Ground state of a quantum graph with two independent loops and nine Dirichlet ends

The wires are AB, AC, AD, CI, DE, EF, FG, FH, FI, GJ, HK, JL, JM, JN, LN, CO, DO, EO, GO, HO, IO, JO, LO, NO of length 1. On each, the Hamiltonian is −d²/dx². At an end marked O, ψ = 0. At the vertices A to N, ψ is continuous and its outgoing slopes add up to zero. Bound the lowest level λ₁.

Bounds are rounded outwards (lower ones down, upper ones up), and the tabulated energies are rounded up. Gaps come from the printed bounds.

The total length is 24, and cutting AB, HK or JM would isolate a part from O, so rearrangement onto an interval with one free end gives λ₁ ≥ π²/2304 ≥ 0.00428.

The torsion function w solves −w″ = 1. Its vertex values, named after the vertices, obey Σ(own − neighbour's)/ℓ = Σℓ/2, summed over a vertex's wires, of lengths ℓ:

6A − 2B − 2C − 2D = 3
−2A + 2B = 1
−2A + 6C − 2I = 3
−2A + 6D − 2E = 3
−2D + 6E − 2F = 3
−E + 4F − G − H − I = 2
−2F + 6G − 2J = 3
−2F + 6H − 2K = 3
−2C − 2F + 6I = 3
−2G + 10J − 2L − 2M − 2N = 5
−2H + 2K = 1
−2J + 6L − 2N = 3
−2J + 2M = 1
−2J − 2L + 6N = 3

So (A, B, C, D, E, F, G, H, I, J, K, L, M, N) = (1244, 1430, 872, 872, 814, 1012, 798, 878, 814, 824, 1064, 691, 1010, 691)/372.

wire | ℓ | w, with x from the first end | maximum | ∫w | ∫w²
AB | 1 | 311/93 + x − x²/2 | 3.844 at B | 114/31 | 13.54564
AC | 1 | 311/93 − x/2 − x²/2 | 3.344 at A | 2.9274 | 8.65451
AD | 1 | 311/93 − x/2 − x²/2 | 3.344 at A | 2.9274 | 8.65451
CI | 1 | 218/93 + 32x/93 − x²/2 | 2.403 at x = 32/93 | 2.3495 | 5.52339
DE | 1 | 218/93 + 32x/93 − x²/2 | 2.403 at x = 32/93 | 2.3495 | 5.52339
EF | 1 | 407/186 + 32x/31 − x²/2 | 2.720 at F | 2.5376 | 6.46459
FG | 1 | 253/93 − 7x/93 − x²/2 | 2.720 at F | 78/31 | 6.35987
FH | 1 | 253/93 + 13x/93 − x²/2 | 2.730 at x = 13/93 | 2.6237 | 6.89577
FI | 1 | 253/93 − x/31 − x²/2 | 2.720 at F | 2.5376 | 6.46459
GJ | 1 | 133/62 + 53x/93 − x²/2 | 2.308 at x = 53/93 | 2.2634 | 5.12496
HK | 1 | 439/186 + x − x²/2 | 2.860 at K | 2.6935 | 7.27743
JL | 1 | 206/93 + 53x/372 − x²/2 | 2.225 at x = 53/372 | 2.1196 | 4.50485
JM | 1 | 206/93 + x − x²/2 | 2.715 at M | 79/31 | 6.51650
JN | 1 | 206/93 + 53x/372 − x²/2 | 2.225 at x = 53/372 | 2.1196 | 4.50485
LN | 1 | 691/372 + x/2 − x²/2 | 1.983 at x = 1/2 | 1.9409 | 3.76833
CO | 1 | 218/93 − 343x/186 − x²/2 | 2.344 at C | 1.2554 | 2.03525
DO | 1 | 218/93 − 343x/186 − x²/2 | 2.344 at D | 1.2554 | 2.03525
EO | 1 | 407/186 − 157x/93 − x²/2 | 2.188 at E | 1.1774 | 1.78671
GO | 1 | 133/62 − 51x/31 − x²/2 | 2.145 at G | 1.1559 | 1.72100
HO | 1 | 439/186 − 173x/93 − x²/2 | 2.360 at H | 1.2634 | 2.06189
IO | 1 | 407/186 − 157x/93 − x²/2 | 2.188 at I | 1.1774 | 1.78671
JO | 1 | 206/93 − 319x/186 − x²/2 | 2.215 at J | 1.1909 | 1.82841
LO | 1 | 691/372 − 505x/372 − x²/2 | 1.858 at L | 1.0121 | 1.31326
NO | 1 | 691/372 − 505x/372 − x²/2 | 1.858 at N | 1.0121 | 1.31326

For a positive function, the least value of −w″/w is a lower bound (Barta), so λ₁ ≥ 1/max w ≥ 0.2601. As a trial state, w gives λ₁ ≤ ∫w/∫w² ≈ 48.632/115.66, at most 0.4205.

Grounding one more vertex (ψ = 0 there) gives a lowest level of at most λ₂. The new torsion function peaks at 51/19 for A, 36/13 for B, 2.665 for C, 2.665 for D, 3.200 for E, 33/10 for F, 3.685 for G, 3.677 for H, 3.200 for I, 3.782 for J, 3.768 for K, 3.823 for L, 3.823 for M and 3.823 for N. With C grounded it has A = 1405/751, B = 3561/1502, D = 1308/751, E = 2785/1502, F = 1743/751, G = 2997/1502, H = 3245/1502, I = 1913/1502, J = 1626/751, K = 1998/751, L = 5505/3004, M = 4003/1502, N = 5505/3004 and peaks at M, so Barta gives λ₂ ≥ 0.375.

With more digits, the energy of w is 48.63172/115.6649 ≈ 0.420454, and its variance is 24/115.6649 − 0.420454² ≈ 0.03071. Temple's inequality needs λ₂ above that energy, so 0.375 is of no use with w. Each further step solves −v″ = w and replaces w by v. The table gives its energy and variance, and Temple's bound both with λ₂ ≥ 0.375 and with λ₂ ≥ 0.556, which an exact count of levels proves.

step | upper | variance | lower, with 0.375 | with 0.556 | smaller gap/upper | time so far
1 | 0.4205 | 0.03071 | no bound | 0.1938 | 54% | <1 ms
2 | 0.4058 | 0.00204 | no bound | 0.3922 | 3.4% | 3 ms
3 | 0.3999 | 0.00098 | no bound | 0.3936 | 1.6% | 6 ms
4 | 0.396863 | 0.000504 | no bound | 0.3936 | 0.82% | 10 ms

With the bound on λ₂ at 1.40 times the last energy, this converges slowly. On a wire of length ℓ, a solution of energy k² is fixed by its end values, which allows an exact count. The number of levels below k² is Σ⌊kℓ/π⌋ plus the number of negative Gaussian pivots of the vertex matrix with diagonal Σ cot kℓ and off-diagonals −1/sin kℓ.

Here every kℓ is below π, so only the pivots count.

k | pivots, A to N | count
0.6274 | 4.14, 0.678, 2.71, 1.96, 2.66, 4.42, 3.48, 3.36, 0.817, 5.71, 0.153, 3.49, 0.616, 0.031 | 0
0.6275 | 4.14, 0.677, 2.71, 1.96, 2.65, 4.42, 3.48, 3.36, 0.813, 5.71, 0.151, 3.49, 0.611, −0.019 | 1

The count alone gives 0.39363 ≤ λ₁ ≤ 0.39376.